Temple's inequality for a linear-plus-quadratic potential in three dimensions

(a) A particle in three dimensions has H = −∇² + V with V = r²/10 + 9r (ħ²/2m = 1). E₀ is its lowest energy. Enclose E₀ from the mean and variance of H in simple states, with a proved bound on the next level.
(b) As in (a), with V = r²/2 + 9r.

Bounds are rounded outwards (lower ones down, upper ones up), and energy variances are rounded up. Gaps and percentages come from the rounded numbers as printed.

(a) The ground state has no node, so work among radial states. Here ∇²ψ = ψ″ + 2ψ′/r, with weight r².

Let E₁ be the next level in this sector. The Coulomb potential V₀ = −8/r has levels eₙ = −16/(n + 1)². Since
  r(V − V₀ − 17) = r³/10 + 9r² − 17r + 8 = (r − 1)²(r/10 + 199/40) + (169/40)(r − 11/13)² ≥ 0
min–max gives E₁ ≥ −4 + 17 = 13.

If E₁ ≥ ρ, then (H − E₀)(H − ρ) ≥ 0, so a state of mean energy η < ρ and variance σ² gives Temple's bounds η − σ²/(ρ − η) ≤ E₀ ≤ η. Take ρ = 13.

For ψ = φ = e^(−3r/2), (H + 9/4)ψ = (r²/10 + 9r + 3/r)φ. Averaging over the normalized φ², ⟨rⁿ⁺¹⟩/⟨rⁿ⟩ = (n + 3)/3, so ⟨1/r²⟩ = 9/2, ⟨1/r⟩ = 3/2, ⟨r⟩ = 1, ⟨r²⟩ = 4/3, ⟨r³⟩ = 20/9 and ⟨r⁴⟩ = 40/9. Then
  (ψ, (H + 9/4)ψ) = ⟨r²/10 + 9r + 3/r⟩ = 2/15 + 9 + 9/2 = 409/30
  ‖(H + 9/4)ψ‖² = ⟨r⁴/100 + 9r³/5 + 81r² + 3r/5 + 54 + 9/r²⟩ = 2/45 + 4 + 108 + 3/5 + 54 + 81/2 = 18643/90
so η = −9/4 + 409/30 = 683/60 and σ² = 18643/90 − (409/30)² = 6383/300. Thus E₀ ≥ 683/60 − (6383/300)/(13 − 683/60) = −2069/1164 > −1.78.

For ψ = (1 + 4r)φ with φ = e^(−3r), (H − 10)ψ = (2r³/5 + 361r²/10 − 67r + 29 − 2/r)φ. Averaging over the normalized φ², ⟨rⁿ⁺¹⟩/⟨rⁿ⟩ = (n + 3)/6, so ⟨1/r²⟩ = 18, ⟨1/r⟩ = 3, ⟨r⟩ = 1/2, ⟨r²⟩ = 1/3, ⟨r³⟩ = 5/18, ⟨r⁴⟩ = 5/18, ⟨r⁵⟩ = 35/108 and ⟨r⁶⟩ = 35/81. Then
  ‖ψ‖² = ⟨16r² + 8r + 1⟩ = 16/3 + 4 + 1 = 31/3
  (ψ, (H − 10)ψ) = ⟨8r⁴/5 + 724r³/5 − 2319r²/10 + 49r + 21 − 2/r⟩ = 4/9 + 362/9 − 773/10 + 49/2 + 21 − 6 = 43/15
  ‖(H − 10)ψ‖² = ⟨4r⁶/25 + 722r⁵/25 + 124961r⁴/100 − 24071r³/5 + 32906r²/5 − 20152r/5 + 1109 − 116/r + 4/r²⟩ = 28/405 + 2527/270 + 124961/360 − 24071/18 + 32906/15 − 10076/5 + 1109 − 348 + 72 = 19957/648
so η = 10 + (43/15)/(31/3) = 1593/155 and σ² = (19957/648)/(31/3) − (43/155)² < 2.91. Thus E₀ ≥ 1593/155 − 2.91/(13 − 1593/155) > 9.20.

So 9.20 ≤ E₀ ≤ 10.28, a gap of 11% of the zero-point energy. Numerically (uncertified) E₀ ≈ 10.183. On the same scale the lower bounds −1.78 and 9.20 miss it by 117% and 9.7%, and the upper bounds 11.39 and 10.28 by 12% and 0.95%. Weinstein's η − σ, which is first order in σ, gives only E₀ ≥ 8.57 for the last state.

(b) The Coulomb potential V₀ = −8/r has levels eₙ = −16/(n + 1)². Since
  r(V − V₀ − 139/8) = r³/2 + 9r² − 139r/8 + 8 = (1/2)r(r − 1)² + 10(r − 143/160)² + 31/2560 ≥ 0
min–max gives E₁ ≥ −4 + 139/8 = 107/8.

Take ρ = 107/8.

For ψ = φ = e^(−3r/2), (H + 9/4)ψ = (r²/2 + 9r + 3/r)φ. Averaging over the normalized φ², ⟨rⁿ⁺¹⟩/⟨rⁿ⟩ = (n + 3)/3, so ⟨1/r²⟩ = 9/2, ⟨1/r⟩ = 3/2, ⟨r⟩ = 1, ⟨r²⟩ = 4/3, ⟨r³⟩ = 20/9 and ⟨r⁴⟩ = 40/9. Then
  (ψ, (H + 9/4)ψ) = ⟨r²/2 + 9r + 3/r⟩ = 2/3 + 9 + 9/2 = 85/6
  ‖(H + 9/4)ψ‖² = ⟨r⁴/4 + 9r³ + 81r² + 3r + 54 + 9/r²⟩ = 10/9 + 20 + 108 + 3 + 54 + 81/2 = 4079/18
so η = −9/4 + 85/6 = 143/12 and σ² = 4079/18 − (85/6)² = 311/12. Thus E₀ ≥ 143/12 − (311/12)/(107/8 − 143/12) = −2459/420 > −5.86.

For ψ = (1 + 3r)φ with φ = e^(−3r), (H − 11)ψ = (3r³/2 + 55r²/2 − 51r + 16)φ. Averaging over the normalized φ², ⟨rⁿ⁺¹⟩/⟨rⁿ⟩ = (n + 3)/6, so ⟨r⟩ = 1/2, ⟨r²⟩ = 1/3, ⟨r³⟩ = 5/18, ⟨r⁴⟩ = 5/18, ⟨r⁵⟩ = 35/108 and ⟨r⁶⟩ = 35/81. Then
  ‖ψ‖² = ⟨9r² + 6r + 1⟩ = 3 + 3 + 1 = 7
  (ψ, (H − 11)ψ) = ⟨9r⁴/2 + 84r³ − 251r²/2 − 3r + 16⟩ = 5/4 + 70/3 − 251/6 − 3/2 + 16 = −11/4
  ‖(H − 11)ψ‖² = ⟨9r⁶/4 + 165r⁵/2 + 2413r⁴/4 − 2757r³ + 3481r² − 1632r + 256⟩ = 35/36 + 1925/72 + 12065/72 − 4595/6 + 3481/3 − 816 + 256 = 268/9
so η = 11 + (−11/4)/7 = 297/28 and σ² = (268/9)/7 − (11/28)² < 4.1. Thus E₀ ≥ 297/28 − 4.1/(107/8 − 297/28) > 9.12.

So 9.12 ≤ E₀ ≤ 10.61, a gap of 14% of the zero-point energy. Numerically (uncertified) E₀ ≈ 10.443. On the same scale the lower bounds −5.86 and 9.12 miss it by 156% and 13%, and the upper bounds 11.92 and 10.61 by 14% and 1.6%. Weinstein's η − σ, which is first order in σ, gives only E₀ ≥ 8.58 for the last state.